Kerr modes with frequency doubling on an infinite ladder with crossed diagonals

The a are boson annihilation operators, with no limit on the numbers n = a†a. H is the sum of h over all shifts of the site numbers by multiples of 2. Enclose the ground-state energy per cell, e₀, for
  (a) h = 6a₁†a₁ + 6a₂†a₂ + 3a₁†²a₁² + 3a₂†²a₂² − (4a₂†²a₁ + 3a₃†²a₁ + 4a₄†²a₁ + 4a₃†²a₂ + 3a₄†²a₂ + h.c.)
  (b) h = 6a₁†a₁ − 4a₂†a₂ + 3a₁†²a₁² + 3a₂†²a₂² − (3a₂†²a₁ + 4a₃†²a₁ + 3a₄†²a₁ + 3a₃†²a₂ + 3a₄†²a₂ + h.c.)
  (c) h = −4a₁†a₁ − 4a₂†a₂ + 2a₁†²a₁² + 2a₂†²a₂² − (3a₂†²a₁ + 3a₃†²a₁ + a₄†²a₁ + a₃†²a₂ + 3a₄†²a₂ + h.c.)
  (d) h = −8a₁†a₁ − 8a₂†a₂ + 3a₁†²a₁² + 2a₂†²a₂² − (2a₂†²a₁ + 2a₃†²a₁ + 3a₄†²a₁ + 2a₃†²a₂ + a₄†²a₂ + h.c.)

Bounds are rounded outwards (lower ones down, upper ones up). Percentages come from the rounded numbers as printed.

(a) With |A|² = A†A, put each term that changes the n's into a square:
  (2/3)|6a₁ − a₂²|² = 24a₁†a₁ + (2/3)a₂†²a₂² − (4a₂†²a₁ + h.c.)
  (3/4)|4a₁ − a₃²|² = 12a₁†a₁ + (3/4)a₃†²a₃² − (3a₃†²a₁ + h.c.)
  |4a₁ − a₄²|² = 16a₁†a₁ + a₄†²a₄² − (4a₄†²a₁ + h.c.)
  |4a₂ − a₃²|² = 16a₂†a₂ + a₃†²a₃² − (4a₃†²a₂ + h.c.)
  (3/4)|4a₂ − a₄²|² = 12a₂†a₂ + (3/4)a₄†²a₄² − (3a₄†²a₂ + h.c.)
Since a†²a² = n(n − 1), what is left, up to shifts, is a function of each whole number n:
  (5/4)n₁(n₁ − 1) − 46n₁ ≥ −893/2, at n₁ = 19
  (7/12)n₂(n₂ − 1) − 22n₂ ≥ −437/2, at n₂ = 19
The squares are nonnegative, so adding all this gives e₀ ≥ −665.

For an upper bound, take coherent states with α = (4.2, 4.4) in every cell, which replace each a and a† by its α. Then ⟨h⟩ = 6·17.64 + 6·19.36 + 3·311.1696 + 3·374.8096 − 8·81.312 − 6·74.088 − 8·81.312 − 8·77.616 − 6·85.184 = −597.6144.

Hence −665 ≤ e₀ ≤ −597.6144, a gap of 11% of the trial energy's depth below the vacuum (at 0).

(b) Take
  (3/4)|4a₁ − a₂²|² = 12a₁†a₁ + (3/4)a₂†²a₂² − (3a₂†²a₁ + h.c.)
  |4a₁ − a₃²|² = 16a₁†a₁ + a₃†²a₃² − (4a₃†²a₁ + h.c.)
  (3/4)|4a₁ − a₄²|² = 12a₁†a₁ + (3/4)a₄†²a₄² − (3a₄†²a₁ + h.c.)
  (3/4)|4a₂ − a₃²|² = 12a₂†a₂ + (3/4)a₃†²a₃² − (3a₃†²a₂ + h.c.)
  (3/4)|4a₂ − a₄²|² = 12a₂†a₂ + (3/4)a₄†²a₄² − (3a₄†²a₂ + h.c.)
What is left, up to shifts, is
  (5/4)n₁(n₁ − 1) − 34n₁ ≥ −497/2, at n₁ = 14
  (3/4)n₂(n₂ − 1) − 28n₂ ≥ −551/2, at n₂ = 19
So e₀ ≥ −524.

For an upper bound, take coherent states with α = (4, 4) in every cell. Then ⟨h⟩ = 6·16 − 4·16 + 3·256 + 3·256 − 6·64 − 8·64 − 6·64 − 6·64 − 6·64 = −480.

Hence −524 ≤ e₀ ≤ −480, a gap of 9.2% of the trial energy's depth below the vacuum (at 0).

(c) Take
  (1/2)|6a₁ − a₂²|² = 18a₁†a₁ + (1/2)a₂†²a₂² − (3a₂†²a₁ + h.c.)
  (3/4)|4a₁ − a₃²|² = 12a₁†a₁ + (3/4)a₃†²a₃² − (3a₃†²a₁ + h.c.)
  (1/4)|4a₁ − a₄²|² = 4a₁†a₁ + (1/4)a₄†²a₄² − (a₄†²a₁ + h.c.)
  (1/4)|4a₂ − a₃²|² = 4a₂†a₂ + (1/4)a₃†²a₃² − (a₃†²a₂ + h.c.)
  (3/4)|4a₂ − a₄²|² = 12a₂†a₂ + (3/4)a₄†²a₄² − (3a₄†²a₂ + h.c.)
What is left, up to shifts, is
  n₁(n₁ − 1) − 38n₁ ≥ −380, at n₁ = 19
  (1/2)n₂(n₂ − 1) − 20n₂ ≥ −210, at n₂ = 20
So e₀ ≥ −590.

For an upper bound, take coherent states with α = (4, 4.5) in every cell. Then ⟨h⟩ = −4·16 − 4·20.25 + 2·256 + 2·410.0625 − 6·81 − 6·64 − 2·81 − 2·72 − 6·91.125 = −535.625.

Hence −590 ≤ e₀ ≤ −535.625, a gap of 10% of the trial energy's depth below the vacuum (at 0).

(d) Take
  (1/2)|4a₁ − a₂²|² = 8a₁†a₁ + (1/2)a₂†²a₂² − (2a₂†²a₁ + h.c.)
  (2/3)|3a₁ − a₃²|² = 6a₁†a₁ + (2/3)a₃†²a₃² − (2a₃†²a₁ + h.c.)
  (3/4)|4a₁ − a₄²|² = 12a₁†a₁ + (3/4)a₄†²a₄² − (3a₄†²a₁ + h.c.)
  (2/3)|3a₂ − a₃²|² = 6a₂†a₂ + (2/3)a₃†²a₃² − (2a₃†²a₂ + h.c.)
  (1/4)|4a₂ − a₄²|² = 4a₂†a₂ + (1/4)a₄†²a₄² − (a₄†²a₂ + h.c.)
What is left, up to shifts, is
  (5/3)n₁(n₁ − 1) − 34n₁ ≥ −572/3, at n₁ = 11
  (1/2)n₂(n₂ − 1) − 18n₂ ≥ −171, at n₂ = 18
So e₀ ≥ −1085/3 ≥ −361.6667.

For an upper bound, take coherent states with α = (3.2, 3.8) in every cell. Then ⟨h⟩ = −8·10.24 − 8·14.44 + 3·104.8576 + 2·208.5136 − 4·46.208 − 4·32.768 − 6·46.208 − 4·38.912 − 2·54.872 = −324.384.

Hence −361.6667 ≤ e₀ ≤ −324.384, a gap of 11% of the trial energy's depth below the vacuum (at 0).